Bottom of the lowest band, from local energies, in a hexagonal lattice with space group P3̄m1

A particle in the infinite continuum has H = −∇² + V, where

V = 0.2 C₁ + 0.1 C₂
C₁ = cos z
C₂ = cos(x + z) + cos(y − z) + cos(x − y − z)

The coordinates are the phases bᵢ·r of the cell's reciprocal basis, so ∇² = ∂x² + ∂x∂y + ∂y² + 0.5∂z², with energies in units of ħ²b₁²/2m. Reciprocal vectors G = (h, j, l) have integer entries, and |G|² = h² + hj + j² + 0.5l². Bound the least energy E₀, which is measured from V's mean.

Bounds are rounded outwards (lower ones down, upper ones up). Percentages come from the printed numbers.

Term by term, V ≥ v = −(0.2×1 + 0.1×3) = −0.5. To improve on E₀ ≥ −0.5, write H = (∇ + ∇S)†·(∇ + ∇S) + ε, with S real and periodic. Here ε = V + ∇²S − |∇S|² is the local energy of exp(−S). The first term is nonnegative and annihilates exp(−S), so min ε ≤ E₀ ≤ max ε (Barta).

Build S from C₁ and C₂. Each symmetrized wave C below has −∇²C = tC, so its coefficient in ∇Cᵢ·∇Cⱼ is that in CᵢCⱼ times (tᵢ + tⱼ − t)/2.

wave | t | size at most
C₁ | 0.5 | 1
C₂ | 1.5 | 3
C₃ = cos x + cos y + cos(x − y) | 1 | 3
C₄ = cos 2z | 2 | 1
C₅ = cos(2x − y) + cos(x − 2y) + cos(x + y) | 3 | 3
C₆ = cos(x + 2z) + cos(y − 2z) + cos(x − y − 2z) | 3 | 3
C₇ = cos(x − 2z) + cos(y + 2z) + cos(x − y + 2z) | 3 | 3
C₈ = cos(2x + 2z) + cos(2y − 2z) + cos(2x − 2y − 2z) | 6 | 3

C₁² = 1/2 + (1/2) C₄, so |∇C₁|² = 1/4 − (1/4) C₄
C₁C₂ = (1/2) C₃ + (1/2) C₆, so ∇C₁·∇C₂ = (1/4) C₃ − (1/4) C₆
C₂² = 3/2 + C₅ + C₇ + (1/2) C₈, so |∇C₂|² = 9/4 − (3/4) C₈

For S = s₁C₁ + s₂C₂, ε has mean −0.25 s₁² − 2.25 s₂², and its terms include C₁ times 0.2 − 0.5 s₁ and C₂ times 0.1 − 1.5 s₂.

The coefficients 0.4 and 1/15 would make ∇²S cancel V. Tuned for a term-by-term estimate, S = 0.3 C₁ + 0.067 C₂ gives
ε = −0.03260025 + 0.05 C₁ − 0.0005 C₂ − 0.01005 C₃ + 0.0225 C₄ + 0.01005 C₆ + 0.00336675 C₈.
The waves add up to at most 0.14441 in size, so E₀ ≥ −0.1771.

Tuned for the true minimum, S = 0.23 C₁ + 0.068 C₂ gives
ε = −0.023629 + 0.085 C₁ − 0.002 C₂ − 0.00782 C₃ + 0.013225 C₄ + 0.00782 C₆ + 0.003468 C₈.
At (π, π/2, π), ε ≈ −0.1009, and subdivision proves −0.1108 ≤ ε ≤ 0.088 everywhere.

Since min ε is concave in S, it can be maximized numerically, and then proved by subdivision. The listed waves join S in order of their terms' sizes in the last ε above. The shortfall is measured from the upper end of −0.0478375 ≤ E₀ ≤ −0.0478374, which Ritz's method and a Schur complement give in 770 fully symmetric functions (the ground state is positive, so it has that symmetry).

waves in S | rounded coefficients of C₁, C₂ | E₀ ≥ | relative shortfall | time
C₁ and C₂ | 0.23, 0.068 | −0.1106 | 131% | 34 ms
+ C₃, C₆ | 0.32, 0.065 | −0.0758 | 58% | 93 ms
+ C₄, C₅, C₇, C₈ | 0.37, 0.064 | −0.0558 | 17% | 0.6 s
+ 8 more from the previous row's ε | 0.38, 0.065 | −0.0492 | 2.8% | 2.0 s
+ 16 more from the previous row's ε | 0.39, 0.065 | −0.047905 | 0.14% | 1.3 s

Second-order perturbation theory gives −0.2²×(1/2)/0.5 − 0.1²×(3/2)/1.5 ≈ −0.05000, which is provably too low, by about 4.5% of |E₀|.

Scale V by λ, and compare the first row's bound and relative shortfall with those of the Schur complement on the 5 functions of least t, which lowers λV among the rest to a floor proved afresh for each λ. Barta's bounds use the unrounded coefficients.

λ | E₀ at most | floor of λV | rounded coefficients in S | Barta | Schur
0.25 | −0.00311546 | −0.125 | 0.088, 0.017 | −0.01006 (223%) | −0.00311563 (0.0055%)
1 | −0.0478374 | −0.5 | 0.23, 0.068 | −0.1106 (131%) | −0.04802 (0.38%)
4 | −0.578 | −2 | 0.43, 0.23 | −0.855 (48%) | −0.700 (21%)
16 | −4.66 | −8 | 0.76, 0.60 | −5.13 (10%) | −7.24 (55%)

Barta's bound is the higher only at λ = 16.